Magnetization steps of spins 1 on a gyroelongated pentagonal pyramid

All 11 sites have spin s = 1. H = Σ J Sᵢ·Sⱼ over 25 bonds:
J = 1 on the path 1–2–…–10, 1–5, 1–6, 1–7, 1–11, 2–7, 2–8, 2–11, 3–8, 3–9, 3–11, 4–9, 4–10, 4–11, 5–10, 5–11, 6–10
Bound the lowest energy E(S) of each total spin. With M the total Sᶻ, which M are provably the ground state's in H − hM?

Bounds on E(S) are rounded outwards (lower ones down, upper ones up), and the largest ε is rounded up. Gaps, steps and percentages come from the printed numbers.

The polarized state has E(11) = 25×1 = 25. A magnon Σ uᵢS⁻ᵢ lowers this by ε if εuᵢ = Σⱼ J sⱼ(uᵢ − uⱼ). Here Σⱼ J sⱼ is 5 on {1…5,11} and 4 on {6…10}, which leads to ε(ε² − 10ε + 22)(ε⁴ − 20ε³ + 144ε² − 435ε + 449)² = 0. The largest ε is the top root of ε⁴ − 20ε³ + 144ε² − 435ε + 449, just under 6.913 (2-fold). With each spin split into 2s spins 1/2, magnons are bosons whose hard cores and SᶻSᶻ repulsion (J > 0) only raise the energy, so E(11 − k) ≥ 25 − 6.913k, and ε is the saturation field.

For S = 9, split H − 7.5M into solvable pieces, whose minima add up to a lower bound. S(A) sums the spins on the sites A, and a ⊗ b → c gives the sizes of two spins and of their sum. M′ is a piece's own M:
  0.25 S₆·S(7,10) − M′ is least at 1 ⊗ 2 → 3: 0.25×2 − 1×3 = −2.5; likewise S₇·S(6,8), S₈·S(7,9), S₉·S(8,10) and S₁₀·S(6,9)
  0.25 S(1,2,7)² − 1.5M′ is least at spin 2: 0.25×6 − 1.5×2 = −1.5; likewise S(1,5,6)², S(2,3,8)², S(3,4,9)² and S(4,5,10)²
  0.25 S(1,2,11)² − 1.5M′ is least at spin 2: 0.25×6 − 1.5×2 = −1.5; likewise S(1,5,11)², S(2,3,11)², S(3,4,11)² and S(4,5,11)²
  0.25 S(1,6,7)² − 1.5M′ is least at spin 2: 0.25×6 − 1.5×2 = −1.5; likewise S(2,7,8)², S(3,8,9)², S(4,9,10)² and S(5,6,10)²
Bonds in several pieces get their full J: 2×0.5 = 1 on 1–2, 1–6, 1–11; 0.5 + 2×0.25 = 1 on 6–7 (and bonds equivalent by symmetry). The pieces' fields total 5×1.5 = 7.5 on 1…5, 11; 3×1.5 + 3×1 = 7.5 on 6…10. Subtract the squares' s(s+1) terms, 22.5. The sum is −5×2.5 − 5×1.5 − 5×1.5 − 5×1.5 − 22.5 = −57.5, so at M = S, E(S) ≥ −57.5 + 7.5S.

A moment bound minimizes ⟨H⟩ requiring only ⟨O†O⟩ ≥ 0 for spin polynomials O of a given degree (at degree 3, scalars and vectors on connected sites), and that S² acts as S(S+1) in the moments used. From degree 2 it also uses two facts about a sector's lowest state: ⟨[H, Sᵢ·Sⱼ×Sₖ]⟩ = 0, and ⟨[O, [H, O]]⟩ ≥ 0 for O = Σ c Sᵢ·Sⱼ. At S = 9 the sizes are 9 (<0.1 s), 189 (0.2 s) and 1724 (4 s) moments. Certified bounds on E(S), with the pieces retuned for each S:
S | multiplets | magnons ≥ | pieces ≥ | degree 1 ≥ | degree 2 ≥ | degree 3 ≥ | trial ≤
10 | 10 | 18.087 | 17.500 | 8.938 | 17.787 | 18.081 | 18.088
9 | 55 | 11.174 | 10.000 | 2.797 | 11.276 | 11.575 | 11.697
8 | 209 | 4.261 | 3.214 | −2.705 | 5.445 | 5.781 | 5.978
7 | 605 | −2.652 | −2.500 | −7.572 | 0.280 | 0.631 | 0.879
6 | 1397 | −9.565 | −7.500 | −11.804 | −4.228 | −3.876 | −3.576
5 | 2640 | −16.478 | −12.500 | −15.403 | −8.082 | −7.739 | −7.368
4 | 4125 | −23.391 | −17.143 | −18.370 | −11.282 | −10.951 | −10.518
3 | 5313 | −30.304 | −20.000 | −20.706 | −13.823 | −13.498 | −13.020
2 | 5500 | −37.217 | −22.500 | −22.409 | −15.705 | −15.367 | −14.877
1 | 4213 | −44.130 | −24.375 | −23.479 | −16.928 | −16.557 | −16.095
0 | 1585 | −51.043 | −26.250 | −23.849 | −17.480 | −17.038 | −16.643

Relative to the spectrum's width, about 25 + 16.643 = 41.643, the worst gaps to the trial energies are 83% for magnons (at S = 0), 23% for pieces (at S = 0), 22% for degree 1 (at S = 10), 2.0% for degree 2 (at S = 0) and 1.2% for degree 3 (at S = 2).

M = S is lowest wherever its trial energy − hS is below the lower bound − hS′ of every other spin S′. That proves these steps below saturation:
  M = 0 between h = 0 and −16.557 + 16.643 = 0.086
  M = 6 between h = −3.576 + 7.739 = 4.163 and 0.631 + 3.576 = 4.207
  M = 7 between h = 0.879 + 3.876 = 4.755 and 5.781 − 0.879 = 4.902
  M = 8 between h = 5.978 − 0.631 = 5.347 and 11.575 − 5.978 = 5.597
  M = 9 between h = 11.697 − 5.781 = 5.916 and 18.087 − 11.697 = 6.39
  M = 10 between h = 18.088 − 11.575 = 6.513 and 25 − 18.088 = 6.912
The widest of these, at 9/11 of the full M, spans 6.9% of the saturation field. The table leaves M = 1, 2, 3, 4 and 5 undecided.